Replacing the long-range repulsion in an acyclic C₁₁H₁₃ non-Kekulé triradical by a short-range lower bound

The molecule is C₁₁H₁₃, with the SMILES [CH2]C(=C)C=CC=CC=C([CH2])[CH2]. Its 11 carbons, numbered in that order, have one π orbital each, and the 10 bonds are 1–2–3, 4–5–…–10, 2–4 and 9–11. The Hamiltonian is H = −t Σ hᵢⱼ + U Σ nᵢ↑nᵢ↓ + Σ Vᵢⱼ(nᵢ − 1)(nⱼ − 1), where hᵢⱼ = Σσ (c†ᵢσ cⱼσ + h.c.) hops along a bond. Here t = 2.4 eV and U = 11.13 eV. The geometry is idealized as flat, with bonds of 1.4 Å and 120° angles; 3–2–4–5, 2–4–5–6, 4–5–6–7, 5–6–7–8, 6–7–8–9 and 7–8–9–11 are trans. The last sum has each pair of atoms once. At r Å apart, Vᵢⱼ is the Mataga–Nishimoto form U/(1 + Ur/14.4) rounded to 0.01 eV, which at the shortest distances gives 5.35 eV at 1.40 Å, 3.87 eV at 2.425 Å and 3.52 eV at 2.80 Å.

E₀ is the lowest energy of this finite Pariser–Parr–Pople model with 11 π electrons. How much of the repulsion can a short-range model keep, while staying below it as an operator?

Bounds are rounded outwards (lower ones down, upper ones up), and the uniform repulsion W is rounded down. Errors come from the printed numbers.

Up to one-body terms the repulsion is ½Σᵢⱼ Vᵢⱼnᵢnⱼ, with Vᵢᵢ = U. Its rows for inequivalent atoms are:
atom 1: 11.13, 5.35, 3.87, 3.87, 3.52, 2.62, 2.27, 1.87, 1.65, 1.68, 1.43
atom 2: 5.35, 11.13, 5.35, 5.35, 3.87, 2.88, 2.34, 1.95, 1.68, 1.65, 1.47
atom 3: 3.87, 5.35, 11.13, 3.87, 2.88, 2.34, 1.95, 1.68, 1.47, 1.43, 1.31
atom 4: 3.87, 5.35, 3.87, 11.13, 5.35, 3.87, 2.88, 2.34, 1.95, 1.87, 1.68
atom 5: 3.52, 3.87, 2.88, 5.35, 11.13, 5.35, 3.87, 2.88, 2.34, 2.27, 1.95
atom 6: 2.62, 2.88, 2.34, 3.87, 5.35, 11.13, 5.35, 3.87, 2.88, 2.62, 2.34

Put xᵢ = nᵢ − 1, so that Σxᵢ = 0; all eigenvalues below are on such neutral vectors. If V − W is positive semidefinite on them, dropping ½x·(V − W)x can only lower the energy. This is Onsager's argument, and it leaves the repulsion W and a one-body potential. The simpler model's ground state, tried in the full H, also gives an upper bound. A uniform on-site W can be as large as V's least eigenvalue, 4.786 eV, whose charge pattern is (0.21, −0.49, 0.16, 0.37, −0.23, 0.00, 0.23, −0.37, 0.49, −0.21, −0.16). With W = 4.78 eV, the dropped term's mean in H's numerical ground state is spread over V's eigenvectors as follows.

eigenvalue v | ⟨x²⟩ along it | ½(v − 4.78)⟨x²⟩
4.786 | 0.4885 | 0.001
4.805 | 0.5117 | 0.006
5.134 | 0.4456 | 0.079
5.575 | 0.4002 | 0.159
6.527 | 0.2813 | 0.246
7.190 | 0.1894 | 0.228
7.338 | 0.1918 | 0.245
8.099 | 0.1468 | 0.244
11.718 | 0.0783 | 0.272
19.120 | 0.0284 | 0.204

A small semidefinite program then chooses, for each of three ranges, a W that is positive semidefinite on neutral vectors and makes that mean nearly least, and V − W ⪰ 0 is checked exactly after rounding. The table has one entry of each symmetry class where some W isn't 0.

atom or pair | V | W on-site | W up to one bond | W up to two bonds
1 | 11.13 | 6.53 | 7.25 | 7.90
2 | 11.13 | 3.71 | 6.44 | 7.66
3 | 11.13 | 7.07 | 6.50 | 8.94
4 | 11.13 | 5.49 | 6.26 | 7.39
5 | 11.13 | 4.27 | 5.60 | 6.59
6 | 11.13 | 5.36 | 5.99 | 7.27
1–2 | 5.35 | 0 | 1.14 | 2.07
2–3 | 5.35 | 0 | 1.01 | 2.65
2–4 | 5.35 | 0 | 0.97 | 1.88
4–5 | 5.35 | 0 | 0.67 | 1.30
5–6 | 5.35 | 0 | 0.64 | 1.54
1–3 | 3.87 | 0 | 0 | 1.34
1–4 | 3.87 | 0 | 0 | 0.55
2–5 | 3.87 | 0 | 0 | 0.18
3–4 | 3.87 | 0 | 0 | 1.17
4–6 | 3.87 | 0 | 0 | 0.56
5–7 | 3.87 | 0 | 0 | 0.38

Each interacting model's energy is certified by Barta's inequality in Lieb's cone of spin-reflection-positive states, in about 2.1 s. The best determinant found, with Sᶻ = 3/2, gives −15.949 eV, which is 1.510 eV above the last row's upper bound. Errors are measured from that bound, as shares of this correlation energy.

W | largest eigenvalue of V − W | dropped term's mean in H's state | Σ⟨nᵢ↑nᵢ↓⟩ in the simpler model | E₀ ≥ | E₀ ≤ | lower bound's error
none (Hartree) | 19.12 | 8.285 | degenerate | −28.932 | – | 760%
uniform on-site | 14.34 | 1.684 | 1.61 | −19.376 | −17.168 | 127%
on-site | 13.82 | 1.259 | 1.54 | −18.880 | −17.252 | 94%
up to one bond | 10.89 | 0.673 | 1.47 | −18.191 | −17.390 | 48%
up to two bonds | 6.51 | 0.278 | 1.42 | −17.751 | −17.445 | 19%
all of V | 0.00 | 0.000 | 1.38 | −17.460 | −17.459 | –

Cutting V off in the fluctuations x, while keeping the one-body potential, isn't safe. Taking U alone or U and the bonds' Vᵢⱼ as W leaves least eigenvalues of −6.34 and −7.43 eV in V − W, and gives energies of about −11.986 and −17.302 eV, both above E₀.